A vacancy with 15 nuclei, in a field

An electron spin 1/2 has H = 200 Sᶻ + Σ A S·I (model values, MHz) with 3 × ¹⁴N (I = 1, A = 30), 6 × ¹⁴N (I = 1, A = 20), 3 × ¹¹B (I = 3/2, A = 2) and 3 × ¹⁴N (I = 1, A = −8). Bound the lowest energy E at M = Sᶻ + Σ Iᶻ = −12, 0 and 5.

Bounds are rounded outwards (lower ones down, upper ones up), and the pieces' minima and the coefficients in Hψ/ψ are rounded down. Gains and percentages come from the printed bounds.

A star of bonds has no sign problem, so by Perron–Frobenius each group's total spin K is maximal in the lowest state, K = (3, 6, 9/2, 3). Give each a piece A S·K + βSᶻ − μm, with m = Sᶻ + Kᶻ. These sum to H − μM if Σβ = 200 + 3μ, and then E ≥ μM + the sum of their minima. Their lower Breit–Rabi levels are −A/4 − μm − ½√(A²(K+½)² + 2Aβm + β²), or AK/2 ± β/2 − μm in the stretched states m = ±(K+½). With μ = 0, β = (119, 73, 8, 0) gives E ≥ −111.226 − 102.838 − 9.045 − 12.000 = −235.109 at every M.

Barta's bound is E ≥ min Hψ/ψ for any ψ > 0, with the off-diagonal elements made negative. View a group as 2K qubits with n up, and take ψ = Π zⁿ. To the diagonal energy, flip-flops add −Σ|A|z(2K − n)/2 with the electron up, and −Σ|A|n/(2z) with it down.

M = −12. The basis state Sᶻ = −1/2, Kᶻ = (2, −6, −9/2, −3) gives E ≤ −(200 + 30×2 − 20×6 − 2×9/2 + 8×3)/2 = −77.5. With μ = −10.8 the minima are:
  A = 30, β = 80, at m = −3/2: −7.5 − 16.2 − ½√(105² − 7200 + 80²) ≥ −74.260
  A = 20, β = 117, at m = −9/2: −5 − 48.6 − ½√(130² − 21060 + 117²) ≥ −102.409
  A = 2, β = −1, at m = −4: −0.5 − 43.2 − ½√(10² + 16 + 1²) ≥ −49.109
  A = −8, β = −28.4, at m = −5/2: 2 − 27 − ½√(28² − 1136 + 28.4²) ≥ −35.661
So E ≥ −74.260 − 102.409 − 49.109 − 35.661 + 129.6 = −131.839. With z = (0.943, 0.478, 0.0334, 0.115), Hψ/ψ is at least:
  electron up, Σn = 4: −142.791 + 29.145n₁ + 14.78n₂ + 1.033n₃ − 3.54n₄, least at (0, 0, 0, 4): −156.951
  electron down, Σn = 5: −2.5 − 30.907n₁ − 30.921n₂ − 30.941n₃ − 30.783n₄, least at (0, 0, 5, 0): −157.205
So E ≥ −157.205 by Barta. Diagonalizing 91 states certifies [−121.496, −121.495], with ⟨Kᶻ⟩ ≈ (−0.72, −3.63, −4.49, −2.91).

M = 0. The basis state Sᶻ = −1/2, Kᶻ = (3, 5, −9/2, −3) gives E ≤ −(200 + 30×3 + 20×5 − 2×9/2 + 8×3)/2 = −202.5. With μ = −5 the minima are:
  A = 30, β = 84.3, at m = 5/2: −7.5 + 12.5 − ½√(105² + 12645 + 84.3²) ≥ −82.717
  A = 20, β = 112.7, at m = 9/2: −5 + 22.5 − ½√(130² + 20286 + 112.7²) ≥ −94.178
  A = 2, β = 6.3, at m = −5 (stretched): 4.5 − 3.15 − 25 ≥ −23.650
  A = −8, β = −18.3, at m = −7/2 (stretched): −12 + 9.15 − 17.5 ≥ −20.350
So E ≥ −82.717 − 94.178 − 23.650 − 20.350 = −220.895. With z = (1.6, 1.6, 1, 1), Hψ/ψ is at least:
  electron up, Σn = 16: −366.5 + 39n₁ + 26n₂ + 2n₃, least at (0, 1, 9, 6): −322.5
  electron down, Σn = 17: −2.5 − 24.375n₁ − 16.25n₂ − 2n₃, least at (6, 11, 0, 0): −327.5
So E ≥ −327.5 by Barta. Diagonalizing 870 states certifies [−213.133, −213.132], with ⟨Kᶻ⟩ ≈ (2.78, 5.15, −4.49, −2.97).

M = 5. The basis state Sᶻ = −1/2, Kᶻ = (3, 6, −1/2, −3) gives E ≤ −(200 + 30×3 + 20×6 − 2×1/2 + 8×3)/2 = −216.5. With μ = −1 the minima are:
  A = 30, β = 110.9, at m = 5/2: −7.5 + 2.5 − ½√(105² + 16635 + 110.9²) ≥ −104.949
  A = 20, β = 65, at m = 11/2: −5 + 5.5 − ½√(130² + 14300 + 65²) ≥ −93.608
  A = 2, β = 26.9, at m = −1: −0.5 − 1 − ½√(10² − 107.6 + 26.9²) ≥ −14.880
  A = −8, β = −5.8, at m = −7/2 (stretched): −12 + 2.9 − 3.5 ≥ −12.600
So E ≥ −104.949 − 93.608 − 14.880 − 12.600 − 5 = −231.037. With z = (2, 2.8, 37, 1), Hψ/ψ is at least:
  electron up, Σn = 21: −870.5 + 45n₁ + 38n₂ + 38n₃, least at (0, 12, 3, 6): −300.5
  electron down, Σn = 22: −2.5 − 22.5n₁ − 13.572n₂ − 1.028n₃, least at (6, 12, 4, 0): −304.476
So E ≥ −304.476 by Barta. Diagonalizing 623 states certifies [−222.7393, −222.7392], with ⟨Kᶻ⟩ ≈ (2.98, 5.97, −0.49, −2.98).

Each bound's distance from the upper end of E's enclosure, relative to that end's gain below the basis state. The last two bounds optimize a log ψ that is quadratic in the n's:
M | gain | pieces | Barta | quadratic, lower | quadratic, upper
−12 | 43.995 | 24% | 81% | −121.68 (0.42%) | −121.495 (<0.01%)
0 | 10.632 | 73% | 1076% | −215.98 (27%) | −213.120 (0.11%)
5 | 6.2392 | 133% | 1310% | −227.81 (81%) | −222.7351 (0.066%)